Barta's bound for the Heisenberg model on a 12-site fragment of the body-centred cubic lattice

For 12 spins 1/2, H = Σ Sᵢ·Sⱼ over 20 bonds: 1–4, 1–5, 1–6, 2–5, 2–6, 2–7, 2–8, 3–7, 3–8, 3–9, 4–10, 5–10, 5–11, 6–10, 6–11, 7–11, 7–12, 8–11, 8–12, 9–12. Bound the lowest energy E with total Sᶻ = 0, and the step from E to the lowest energy with Sᶻ = 1.

Bounds are rounded outwards (lower ones down, upper ones up) unless marked “about”. Errors and the step's range come from the printed bounds.

Rotating the sublattice {1,2,3,10,11,12} by π about z (Marshall) makes every exchange element −1/2, so E ≥ min Hψ/ψ for any ψ > 0 on the 924 configurations with 6 spins down. By Lieb–Mattis the ground state has spin (6 − 6)/2 = 0, so E is its energy. If a counts antiparallel bonds, ψ = 1 has Hψ/ψ = 5 − a. As a is at most 20 and averages 20×2×6×6/(12×11) = 120/11, −15 ≤ E ≤ −5.909.

Take ψ = tᵃ with t = 1.26. Exchanging an antiparallel bond's spins adds −½t^(the change in a) to the diagonal energy. The worst configuration at each a:
a | configurations | down spins of the worst | Hψ/ψ
20 | 2 | {4…9} | −5 − ½(4t⁻³ + 8t⁻⁵ + 8t⁻⁶) ≥ −8.259
17 | 8 | {3…8} | −3.5 − ½(t³ + 2t⁻¹ + 2t⁻³ + 4t⁻⁴ + 4t⁻⁵ + 4t⁻⁶) ≥ −7.717
16 | 12 | {1,2,7,8,9,10} | −3 − ½(4 + 12t⁻³) ≥ −8.000
15 | 24 | {3…7,9} | −2.5 − ½(t⁵ + t + t⁻¹ + 2t⁻² + 2t⁻³ + 4t⁻⁴ + 4t⁻⁵) ≥ −7.668
14 | 40 | {2,4,5,6,7,9} | −2 − ½(t⁶ + 4t⁻¹ + 3t⁻² + 6t⁻³) ≥ −8.033
13 | 88 | {2…6,9} | −1.5 − ½(t³ + 2t² + 2t + 2 + 6t⁻³) ≥ −7.848
12 | 128 | {2,4,5,7,9,11} | −1 − ½(4t² + 4t + 4t⁻¹) ≥ −8.283
11 | 200 | {1,3,5,7,9,10} | −0.5 − ½(t⁵ + 2t² + 3t + 2 + 3t⁻¹) ≥ −7.756
10 | 240 | {1…5,7} | −½(2t³ + 4t² + 4t) ≥ −7.696
9 | 104 | {1,3,5,6,9,10} | 0.5 − ½(3t³ + 4t² + 2t) ≥ −6.936
8 | 46 | {1,2,5,6,9,10} | 1 − ½(4t⁴ + 4t) ≥ −6.561
7 | 24 | {1,3,4,5,9,10} | 1.5 − ½(2t⁴ + 5t³) ≥ −6.022
6 | 4 | {1,4,5,6,9,10} | 2 − ½(4t² + 2t) ≥ −2.436
4 | 4 | {1,2,4,5,6,10} | 3 − ½(4t⁴) ≥ −2.041
So E ≥ −8.283. Raising t worsens the row a = 12, and lowering it a = 20. Numerically, those values of a hold 7.7% and 20% of the true state's weight.

For comparison, H is the sum of the stars of 3 and 4 bonds around {1,2,3,10,11,12}, with the minima −(3 + 2)/4 and −(4 + 2)/4, so E ≥ −4×1.25 − 2×1.5 = −8.

The eigenvector certifies −7.61458 ≤ E ≤ −7.61457. Barta's and Rayleigh's bounds, each optimized, with parameters counted after symmetry and errors relative to that upper end:
  tᵃ (1 parameter): −8.275 (8.7%) and −7.316 (3.9%)
  a factor per bond (3 parameters): −8.055 (5.8%) and −7.422 (2.5%)
  + pairs at distance 2 (9 parameters): −7.849 (3.1%) and −7.603 (0.15%)
  + all pairs (11 parameters): −7.761 (1.9%) and −7.6063 (0.11%)
Rayleigh's best t is about 1.339, and at its unrounded value Barta's bound is about −8.8.

With 5 spins down, such functions give [−7.255, −6.905]. So by them alone the singlet–triplet gap lies between −7.255 + 7.6063 = 0.3513 and −6.905 + 7.761 = 0.856. That sector's eigenvector certifies [−6.92802, −6.92801], and the two eigenvectors narrow the difference to [0.68655, 0.68657].